Onsager's bound for 90 line charges in a round harmonic trap

90 classical line charges (or point vortices) move in a plane: 40 of kind A (charge q = 1), 30 of kind B (charge q = 2) and 20 of kind C (charge q = 3). A pair at distance r has the energy −qq′ ln r, and the trap gives each particle qρ²/2, where ρ is its distance from the centre. Enclose the lowest energy E₀.

Bounds are rounded outwards (lower ones down, upper ones up). Gaps come from the printed bounds.

Onsager's idea is to smear each charge over a disc of radius a. By Newton's theorem that can only lower the repulsions, and it adds the self-energy q²(1/8 − ½ ln a). The result is a charged fluid, whose energy is convex in its density, so it can't lie below the fluid's equilibrium.

The fluid. A layer that encloses the charge y balances at ρ² = y, and adds (y/2)(1 − ln y) per unit charge, whose integral is y²(3/8 − ¼ ln y). Here y runs from 0 to 160, so ρ runs from 0 to 12.6491 and the energy is −22881.1124.

Smearing also raises a particle's trap energy by (1/4)qa². The two costs are least at a² = q, when the disc has the fluid's density, and then total q²(3/8 − ½ ln a). The table uses the unrounded a.
kind | a | cost each | cost in all
A | 1 | 0.375 | 15.0000
B | 1.4142 | 0.806853 | 24.2056
C | 1.7321 | 0.903122 | 18.0624
Subtracting 57.2680 gives E₀ ≥ −22938.381.

The best of 300 numerical descents gives −22938.381 ≤ E₀ ≤ −22937.529. Its particles lie at these ρ:
kind | fluid | crystal | 2a | median distance to the nearest particle of any kind
A | 0.00–12.65 | 40 at 1.60–11.94 | 2.00 | 1.85
B | 0.00–12.65 | 30 at 2.75–11.55 | 2.83 | 2.21
C | 0.00–12.65 | 20 at 0.93–11.14 | 3.46 | 2.53

Overlapping discs account for 13.4% of the gap (uncertified, from unrounded values): 17 AA pairs within 2.00, the closest at 1.69 (1.0%); 54 AB pairs within 2.41, the closest at 2.01 (3.8%); 38 AC pairs within 2.73, the closest at 2.37 (2.8%); 25 BB pairs within 2.83, the closest at 2.46 (2.2%); 36 BC pairs within 3.15, the closest at 2.80 (2.5%) and 18 CC pairs within 3.46, the closest at 3.16 (1.1%). The rest is the smeared crystal's energy above the fluid's. Relative to Σq² = 340, the gap is 0.25%. Other shapes, each at its best size, do no better:
smearing | lower bound | gap
hollow rings | −22954.8 | 5.1%
Gaussian clouds | −22944.95 | 2.2%
discs of one radius, 1.458 | −22944.55 | 2.1%